Four-photon Rabi model with a Kerr term: can a converged truncation be trusted?

A doublet (σz = ±1, σ₊ = σ₋† = |↑⟩⟨↓|) couples to an untruncated oscillator a. In units of a's quantum,
H = a†a + σz + 0.018a†²a² + 0.01(a⁴ + a†⁴)(σ₊ + σ₋).
Among the states that H connects to |0,↓⟩ (no quanta), the lowest level seems to settle when a few are kept. Is that plateau the sector's ground energy?

Bounds are rounded outwards (lower ones down, upper ones up).

a⁴σ₊ annihilates |0,↓⟩, and a†⁴σ₊ and a†⁴σ₋ alternately generate |0,↓⟩, |4,↑⟩, |8,↓⟩, |12,↑⟩, |16,↓⟩, …. In this chain d(n) = ⟨n|H|n⟩ and β(n) = ⟨n−1|H|n⟩², counting sites from 0.
|8j,↓⟩: d(2j) = 8j − 1 + 0.018(8j)(8j−1) = 1.152j² + 7.856j − 1, β(2j) = 0.0001(8j)(8j−1)(8j−2)(8j−3).
|8j+4,↑⟩: d(2j+1) = (8j+4) + 1 + 0.018(8j+4)(8j+3) = 1.152j² + 9.008j + 5.216, β(2j+1) = 0.0001(8j+4)(8j+3)(8j+2)(8j+1).
Thus d = −1, 5.216, 8.008, 15.376, 19.32, 27.84, 32.936, 42.608, … and β = 0, 0.0024, 0.168, 1.188, 4.368, 11.628, 25.5024, 49.14, ….

Cut after sites 1, 2, 3, 4, 6 and 8, the chain gives the upper bounds −1.00038607, −1.00038723, −1.00038724, −1.00038724, −1.00038724 and −1.00038724.

Further along, a flat wave of alternating sign has about this energy:
n | (d(n) + d(n+1))/2 | β(n+1) | β(n+2) | mean d minus both √β
2 | 11.692 | 1.188 | 4.368 | 8.51
4 | 23.58 | 11.628 | 25.5024 | 15.1
10 | 73.068 | 325.8024 | 466.992 | 33.4
20 | 201.628 | 4630.8024 | 5596.536 | 58.8
40 | 631.548 | 69722.4024 | 76845.384 | 90.3
100 | 3303.708 | 2624562.0024 | 2730458.808 | 31.2
200 | 12365.308 | 41474244.0024 | 42307349.448 | −579
400 | 47768.508 | 659464968.0024 | 666074026.728 | −3720
1000 | 292218.108 | 25664056020.0024 | 25766802026.568 | −28502

Far out, d grows as 1.152j² and √β as 0.64j². Put the amplitudes 1, −1, … on the 20 sites from n = 2j, which have 19 links between them. The energy is (Σd − 2Σ√β)/20:
j | Σd | Σ√β ≥ | energy ≤
20 | 18193.68 | 7577.38 | 152.0
100 | 269457.68 | 133676.58 | 105.3
200 | 998257.68 | 510180.58 | −1105.1
400 | 3838257.68 | 1992788.58 | −7365.9
2000 | 92913457.68 | 48874452.58 | −241772.3
Its leading term is (1.152 − 38·0.64/20)j² ≈ −0.0640j², which tends to −∞. So H has no lower bound in this sector, and −1.00038724 is not a ground-state energy.

Longer cuts give −1.00038724 after site 90, −43.23 after site 150 and −1404 after site 300.